The lowest band of an electron near a hard edge in a reversing magnetic field

H = −∂²/∂x² + (−i∂/∂y − A(x))² acts in the continuum half-plane, with ψ = 0 at x = 0. The field B = A′ is −2 for 0 < x < 1, −0.5 for 1 < x < 2 and 1 for x > 2, and A(0) = 0. Enclose E, the bottom of the spectrum.

Bounds are rounded outwards (lower ones down, upper ones up), and the least values of G and the parabolas' minima are rounded down. Gaps come from the printed numbers.

Here A = −2x, −½x − 1.5 and x − 4.5 in turn. For ψ = e^(iky)f(x), the potential for f is (A − k)², with lowest level E(k). The commutator of the two velocities gives H ≥ −B ≥ −1. Keeping some kinetic energy, H ≥ −0.84∂²/∂x² + 0.4B, a potential with steps −0.8, −0.2 and 0.4 whose spectrum starts above 0.357.

From above, take f = 4x − x² on 0 < x < 4, and 0 elsewhere.
x | ∫f² | ∫f′² | ∫Af² | ∫A²f²
0 to 1 | 53/15 | 28/3 | −77/15 | 844/105
1 to 2 | 203/15 | 4/3 | −123/4 | 9819/140
2 to 4 | 256/15 | 32/3 | −32 | 2208/35
The best k is ⟨A⟩ ≈ −1.98877, with energy 0.6250 + 4.1385 − 3.9552, so E ≤ 0.809.

At k = −1.9, for any continuous F, expanding ∫(f′ + Ff)² ≥ 0 bounds E(k) by the least of G = F′ − F² + (A + 1.9)².
x | F | G | least
0 to 0.25 | −2 + 1.36x | 0.97 − 2.16x + 2.1504x² | 0.564
0.25 to 0.5 | −2.02 + 1.44x | 0.9696 − 1.7824x + 1.9264x² | 0.557
0.5 to 0.75 | −2.02 + 1.44x | 0.9696 − 1.7824x + 1.9264x² | 0.560
0.75 to 1 | −1.9 + 1.28x | 1.28 − 2.736x + 2.3616x² | 0.556
1 to 1.25 | −1.54 + 0.92x | −1.2916 + 2.4336x − 0.5964x² | 0.545
1.25 to 1.5 | −1.19 + 0.64x | −0.6161 + 1.1232x − 0.1596x² | 0.538
1.5 to 1.75 | −0.95 + 0.48x | −0.2625 + 0.512x + 0.0196x² | 0.549
1.75 to 2 | −0.67 + 0.32x | 0.0311 + 0.0288x + 0.1476x² | 0.533
2 to 2.25 | −0.91 + 0.44x | 6.3719 − 4.3992x + 0.8064x² | 0.556
2.25 to 2.5 | −1.27 + 0.6x | 5.7471 − 3.676x + 0.64x² | 0.557
2.5 to 2.75 | −1.47 + 0.68x | 5.2791 − 3.2008x + 0.5376x² | 0.542
2.75 to 3 | −1.58 + 0.72x | 4.9836 − 2.9248x + 0.4816x² | 0.543
3 to 3.25 | −1.58 + 0.72x | 4.9836 − 2.9248x + 0.4816x² | 0.542
3.25 to 3.5 | −1.58 + 0.72x | 4.9836 − 2.9248x + 0.4816x² | 0.564
above 3.5 | −2.21 + 0.9x | 2.7759 − 1.222x + 0.19x² | 0.826
So E(−1.9) ≥ 0.533, against an uncertified estimate of 0.695.

Outside −5 ≤ k ≤ 2.5, |A − k| ≥ 2.5 for 0 ≤ x ≤ 2. Any zero of A − k then has 2.5 magnetic lengths of uniform field on each side. Cut out with Neumann ends, that oscillator starts above 0.98|B|, and the potential is higher everywhere else, so E(k) ≥ 0.98. In between, E(k) − k² is a minimum of functions linear in k, so it's concave and lies above its chords. Fine step potentials bound E(k) at each node:
k | E(k) ≥ | parabola below E back to the last node (rounded) | its minimum
−5 | 8.841 | – | –
−2.6 | 1.016 | k² + 4.3396k + 5.5389 | 1.016 at −2.6
−2 | 0.695 | k² + 4.0650k + 4.8250 | 0.693 at −2.03
−1.9 | 0.694 | k² + 3.8900k + 4.4750 | 0.691 at −1.95
−1.6 | 0.758 | k² + 3.7133k + 4.1393 | 0.692 at −1.86
−1 | 0.950 | k² + 2.9200k + 2.8700 | 0.738 at −1.46
−0.2 | 0.998 | k² + 1.2600k + 1.2100 | 0.813 at −0.63
0.7 | 0.999 | k² − 0.4989k + 0.8582 | 0.795 at 0.25
1.6 | 0.999 | k² − 2.3000k + 2.1190 | 0.796 at 1.15
2.5 | 0.999 | k² − 4.1000k + 4.9990 | 0.796 at 2.05
The weakest stretch, −2 to −1.9, gives E ≥ 0.691.

Finite elements at k = −1.944 give E ≤ 0.693456. Adding nodes where the bound is weakest, with each E(k) bounded to five places:
nodes | weakest k | lower | gap/max abs(B) | seconds
2 | −0.73 | −10 | 5.3 | 0.5
4 | −2.01 | −0.08 | 0.39 | 0.8
7 | −1.63 | 0.55 | 0.072 | 1
11 | −1.86 | 0.69266 | 4.0e-4 | 2
13 | −1.94 | 0.693397 | 3.0e-5 | 2
With 13 nodes, the parabolas stay above the unrounded upper bound outside [−2, −1.9], so any minimizing k lies there.

At k = −1.944, ⟨x⟩ ≈ 2.16, ⟨(A − k)²⟩ ≈ 0.234 and E″ ≈ 1.3, and the regions hold 0.0692, 0.3593 and 0.5715 of the state (uncertified). The band dips at least 0.306 below the bulk Landau level 1.